Two-mode Rabi model with a Kerr term: bounds on ⟨a†²a²⟩

A doublet (σz = ±1, σ₊ = σ₋† = |↑⟩⟨↓|) couples to untruncated oscillators a and b. In units of a's quantum,
H = a†a + b†b + 0.25σz + 0.5a†²a² + 0.2(ab + a†b†)(σ₊ + σ₋).
Enclose ⟨a†²a²⟩ in the lowest of the states that H connects to |0,1,↓⟩ (no quanta in a, one in b).

Bounds are rounded outwards (lower ones down, upper ones up), and pivots are rounded down. Widths come from the printed numbers.

abσ₊ annihilates |0,1,↓⟩, and a†b†σ₊ and a†b†σ₋ alternately generate |0,1,↓⟩, |1,2,↑⟩, |2,3,↓⟩, |3,4,↑⟩, |4,5,↓⟩, …. In this chain d(n) = ⟨n|H|n⟩ and β(n) = ⟨n−1|H|n⟩², counting sites from 0.
|2j,2j+1,↓⟩: d(2j) = 2j + (2j+1) − 0.25 + 0.5(2j)(2j−1) = 2j² + 3j + 0.75, β(2j) = 0.04(2j+1)(2j).
|2j+1,2j+2,↑⟩: d(2j+1) = (2j+1) + (2j+2) + 0.25 + 0.5(2j+1)(2j) = 2j² + 5j + 3.25, β(2j+1) = 0.04(2j+2)(2j+1).
Thus d = 0.75, 3.25, 5.75, 10.25, 14.75, 21.25, 27.75, 36.25, … and β = 0, 0.08, 0.24, 0.48, 0.8, 1.2, 1.68, 2.24, ….

The lowest state is a trial state for H + εa†²a², whose lowest level therefore obeys E(ε) ≤ E(0) + ε⟨a†²a²⟩. So E(0) is needed from above, and E(±ε) from below. The state ψ = (100, −11, 1) has Σψ² = 10122 and Σdψ² = 7500 + 393.25 + 5.75 = 7899, and the links subtract 2(1100√0.08 + 11√0.24) ≥ 633, so ⟨H⟩ ≤ (7899 − 633)/10122 ≤ 0.7179. Its own value of a†²a², (2)/10122 ≈ 1.98e-4, is no bound.

For ε = 0.05, d(2j) = 2.2j² + 2.9j + 0.75 and d(2j+1) = 2.2j² + 5.1j + 3.25. For any weight q > 0, a link can lower the energy by at most qψ(n)² + (β/q)ψ(n−1)², by a completed square. So H ≥ diag R, with R(n) = d(n) − q(n) − β(n+1)/q(n+1) and q(0) = 0. The weights q(2j) = 1.6(2j+1) and q(2j+1) = 1.6(2j+2) give, for n ≥ 1,
R(2j) = 2.2j² + 2.9j + 0.75 − 1.6(2j+1) − 0.025(2j+1) = 2.2j² − 0.35j − 0.875,
R(2j+1) = 2.2j² + 5.1j + 3.25 − 1.6(2j+2) − 0.025(2j+2) = 2.2j² + 1.85j.
Beyond site 3, R(n) ≥ R(4) = 7.225 ≥ x = 0.7177, so there the pivots of H − x, eliminated inwards by p(n) = d(n) − x − β(n+1)/p(n+1), are at least q(n). From q(4) = 8, rounding down:
p(3): 9.8323 − 0.8/8 → 9.7323
p(2): 5.1323 − 0.48/9.7323 → 5.0829
p(1): 2.5323 − 0.24/5.0829 → 2.485
p(0): 0.0323 − 0.08/2.485 → 0.0001
All are positive, so E(0.05) ≥ 0.7177.

For ε = −0.05, d(2j) = 1.8j² + 3.1j + 0.75 and d(2j+1) = 1.8j² + 4.9j + 3.25. The same q gives R(2j) = 1.8j² − 0.15j − 0.875 and R(2j+1) = 1.8j² + 1.65j. Beyond site 3, R(n) ≥ R(4) = 6.025 ≥ x = 0.7176, and from q(4) = 8:
p(3): 9.2324 − 0.8/8 → 9.1324
p(2): 4.9324 − 0.48/9.1324 → 4.8798
p(1): 2.5324 − 0.24/4.8798 → 2.4832
p(0): 0.0324 − 0.08/2.4832 → 0.0001
So E(−0.05) ≥ 0.7176.

Hence ⟨a†²a²⟩ ≥ (0.7177 − 0.7179)/0.05 = −0.004 (which is trivial) and ⟨a†²a²⟩ ≤ (0.7179 − 0.7176)/0.05 = 0.006. With more digits in the energies, and ⟨a†²a²⟩ ≈ 2.52e-4 as the scale:
last site kept | ε | lower | upper | width/⟨a†²a²⟩
1 | ±0.1 | −0.01 | 0.44 | 1786
1 | ±0.01 | −0.07 | 0.07 | 556
1 | ±0.001 | −0.63 | 0.63 | 5000
3 | ±0.1 | 0.000240 | 0.000264 | 0.095
3 | ±0.01 | 0.000243 | 0.000260 | 0.067
3 | ±0.001 | 0.00018 | 0.00032 | 0.56
5 | ±0.1 | 0.000241 | 0.000263 | 0.087
5 | ±0.01 | 0.0002504 | 0.0002527 | 0.0091
5 | ±0.001 | 0.00025130 | 0.00025180 | 0.0020

The curvature −E″(0) ≈ 2.1e-4 adds about 2.1e-4|ε| to the width at small ε, while errors in the energies are divided by |ε|. From the row with last site 5 and ε = ±0.001, 0.00025130 ≤ ⟨a†²a²⟩ ≤ 0.00025180.